Exactly solvable pieces for the SU(4) Heisenberg model on the bilayer triakis triangular lattice, J = (1, 1, 1, 1)

SU(4) spins, each with four colours, sit on the infinite bilayer triakis triangular lattice. Its 2D cell has six sites (A1, A2, B1 to B4), and A1(1,0) is A1 shifted by (1,0) cells. Each cell's 21 bonds form four symmetry classes:
class 1, J₁ = 1: A1–A1(1,0), A1–A1(0,1), A1–A1(1,−1), A2–A2(1,0), A2–A2(0,1), A2–A2(1,−1) (in a layer, making separate nets)
class 2, J₂ = 1: A1–B1, A1–B1(0,−1), A1–B1(1,−1), A1–B3, A1–B3(−1,0), A1–B3(0,−1), A2–B2, A2–B2(0,−1), A2–B2(1,−1), A2–B4, A2–B4(−1,0), A2–B4(0,−1) (in a layer, making separate nets)
class 3, J₃ = 1: A1–A2 (rungs, making dimers)
class 4, J₄ = 1: B1–B2, B3–B4 (rungs, making dimers)
H = Σ J Pᵢⱼ counts each bond once, and Pᵢⱼ swaps two sites' colours. Bound the ground-state energy per site, e.

Decimal bounds are rounded outwards (lower ones down, upper ones up). Gaps and percentages come from the printed numbers.

Let pₖ be the mean of ⟨P⟩ over class k. The classes have 1, 2, 1/6 and 1/3 bonds per site, so e = p₁ + 2p₂ + (1/6)p₃ + (1/3)p₄. An operator inequality on a small piece, averaged over its symmetry copies, constrains p₁, p₂, p₃ and p₄ in any state. Minimizing e under such constraints gives a lower bound. A piece's sites are numbered as listed. The sum C of all swaps within a set equals Σ (column − row) over the boxes of its Young diagram, which has at most four rows, and subsets' diagrams combine by the Littlewood–Richardson rule. Diagrams are given by row lengths, in the order of the C terms.

Single bonds allow −1 ≤ p₁, p₂, p₃, p₄ ≤ 1, so e ≥ −7/2, with the optimum p = (−1, −1, −1, −1).

Stars.
(a) On the seven-arm star {A1, A2, B1, B3, B1(0,−1), B3(−1,0), B3(0,−1), B1(1,−1)}, P₁₂+P₁₃+P₁₄+P₁₅+P₁₆+P₁₇+P₁₈ = C(1…8) − C(2…8) has minimum −3, at [3,2,2,1] [3,2,2] (C = −4, −1), [3,3,1,1] [3,3,1] (C = −2, 1), [4,2,1,1] [4,2,1] (C = 0, 3) and others, and next −2. Its bonds 1–3, 1–4, 1–5, 1–6, 1–7, 1–8 (class 2) and 1–2 (class 3) give 6p₂ + p₃ ≥ −3, which the last optimum's −7 violates.
(b) On the twelve-arm star {A1, B1, B3, A1(1,0), A1(−1,0), A1(0,1), A1(0,−1), B1(0,−1), B3(−1,0), B3(0,−1), A1(1,−1), A1(−1,1), B1(1,−1)}, P₁₂+P₁₃+P₁₄+P₁₅+P₁₆+P₁₇+P₁₈+P₁₉+P₁,₁₀+P₁,₁₁+P₁,₁₂+P₁,₁₃ = C(1…13) − C(2…13) has minimum −3, at [4³,1] [4³] (C = 3, 6), [5,4,3,1] [5,4,3] (C = 6, 9), [5,5,2,1] [5,5,2] (C = 9, 12) and others, and next −2. Its six class-1 and six class-2 bonds give 6p₁ + 6p₂ ≥ −3, which the last optimum's −12 violates.
By p₄ ≥ −1, (a) and (b), e = (1/3)p₄ + (1/6)(6p₂ + p₃) + (1/6)(6p₁ + 6p₂) ≥ −1/3 − 1/2 − 1/2 = −4/3, now at p = (0, −1/2, 0, −1).

Simplices gain nothing, as p = (0, −1/2, 0, −1) still satisfies all 3 inequalities kept for these pieces, which aren't listed here.

Complete multipartite pieces.
(c) On the complete bipartite graph of 2 + 3 sites {A1, A1(1,0), B3, A1(0,1), B1(1,−1)}, P₁₃+P₁₄+P₁₅+P₂₃+P₂₄+P₂₅ = C(1…5) − C(3…5) − C(1,2) has minimum −4, at [2,1³] [2,1] [1,1] (C = −5, 0, −1), and next −3, for example at [2,1³] [1³] [2] (C = −5, −3, 1). Its bonds 1–4, 2–4 (class 1) and 1–3, 1–5, 2–3, 2–5 (class 2) give 2p₁ + 4p₂ ≥ −4, which the last optimum's −2 satisfies.
They gain nothing, as p = (0, −1/2, 0, −1) still satisfies all 7 inequalities kept for these pieces. The others aren't listed here.

Pieces with weighted inner bonds gain nothing, as p = (0, −1/2, 0, −1) still satisfies all 43 inequalities kept for these pieces, which aren't listed here.

Trial states give upper bounds.
A group of n sites, antisymmetrized in n colours, has P = −1 inside. Between groups of n and m sites with s colours in common, ⟨P⟩ = s/(nm).
Colour {A1, A2} with 1,2, {B1, B2} with 3,4 and {B3, B4} with 3,4, and repeat in every cell. Then p₁ = 1/2, p₂ = 0, p₃ = −1 and p₄ = −1, so e ≤ 0.
Colour {A1, B1, B3, A1(0,1)} with 1,2,3,4, {A2, B2, B4, A2(0,1)} with 1,2,3,4, {B1(0,1), B2(0,1)} with 1,2 and {B3(0,1), B4(0,1)} with 1,2, and repeat by (1,0) and (1,−2). Then p₁ = (2 × (−1) + 10 × 1/4)/12 = 1/24, p₂ = (8 × (−1) + 16 × 1/4)/24 = −1/6, p₃ = 1/4 and p₄ = (2 × (−1) + 2 × 1/4)/4 = −3/8, so e ≤ −3/8 = −0.375.
Random colours have e = 7/8, and the second state gains 5/4 on that.

Each row keeps the pieces above it, except in the last column. Gaps run from the exact fractions above to the −3/8 of the second state, relative to that gain.
pieces added | inequalities kept for these pieces (the strongest for each left side) | e ≥ | gap | e ≥ from these and single bonds
single bonds | 8 | −3.5000 | 250% | −3.5000
stars | 16 | −1.3334 | 77% | −1.3334
simplices | 3 | −1.3334 | 77% | −3.5000
complete multipartite pieces | 7 | −1.3334 | 77% | −2.5000
pieces with weighted inner bonds | 43 | −1.3334 | 77% | −2.4091
The last column also rests on:
  7p₁ + 4p₂ ≥ −7, from weights 2 (1–3, 1–4, 1–5, 2–3, 2–4, 2–5) and −1 (1–2) on the 5-site piece {A1, A1(1,0), B3, A1(0,1), A1(1,−1)}
  3p₁ + 8p₂ ≥ −7, from weights 2 (1–3, 1–4, 1–5, 2–3, 2–4, 2–5) and −1 (1–2) on the 5-site piece {A1, A1(1,0), B3, A1(0,1), B1(1,−1)}
  for complete multipartite pieces, e = (1/6)p₃ + (1/3)p₄ + (1/2)(2p₁ + 4p₂) ≥ −1/6 − 1/3 − 2 = −5/2
  for pieces with weighted inner bonds, e = (1/6)p₃ + (1/3)p₄ + (1/22)(7p₁ + 4p₂) + (5/22)(3p₁ + 8p₂) ≥ −1/6 − 1/3 − 7/22 − 35/22 = −53/22
Of the inequalities kept in all rows together, 64 aren't printed above, as no bound in the table needs them.

So −1.3334 ≤ e ≤ −0.3750. The second state leaves slack 5/8 in p₄ ≥ −1, 9/4 in (a) and 9/4 in (b). Multiplied by 1/3, 1/6 and 1/6, that is 22%, 39% and 39% of the gap of 23/24. With e ≤ −3/8, single bonds and the lettered inequalities force −0.667 ≤ p₂ ≤ 0.563.

With unweighted pieces alone, the bound depends on the number of colours as follows:
colours | inequalities that decide | e ≥
2 | 3p₂ + p₄ ≥ −1 (four-arm star); 6p₁ + 6p₂ + p₃ ≥ −1 (13-arm star) | −1/2
3 | p₄ ≥ −1 (bond); 6p₂ + p₃ ≥ −2 (seven-arm star); 6p₁ + 6p₂ ≥ −2 (twelve-arm star) | −1
4 | p₄ ≥ −1 (bond); 6p₂ + p₃ ≥ −3 (seven-arm star); 6p₁ + 6p₂ ≥ −3 (twelve-arm star) | −4/3
5 | p₄ ≥ −1 (bond); 6p₂ + p₃ ≥ −4 (seven-arm star); 6p₁ + 6p₂ ≥ −4 (twelve-arm star) | −5/3
6 | p₄ ≥ −1 (bond); 6p₂ + p₃ ≥ −5 (seven-arm star); 6p₁ + 6p₂ ≥ −5 (twelve-arm star) | −2
8 | p₂ ≥ −1 (bond); p₄ ≥ −1 (bond); 6p₁ + 6p₂ + p₃ ≥ −7 (13-arm star) | −5/2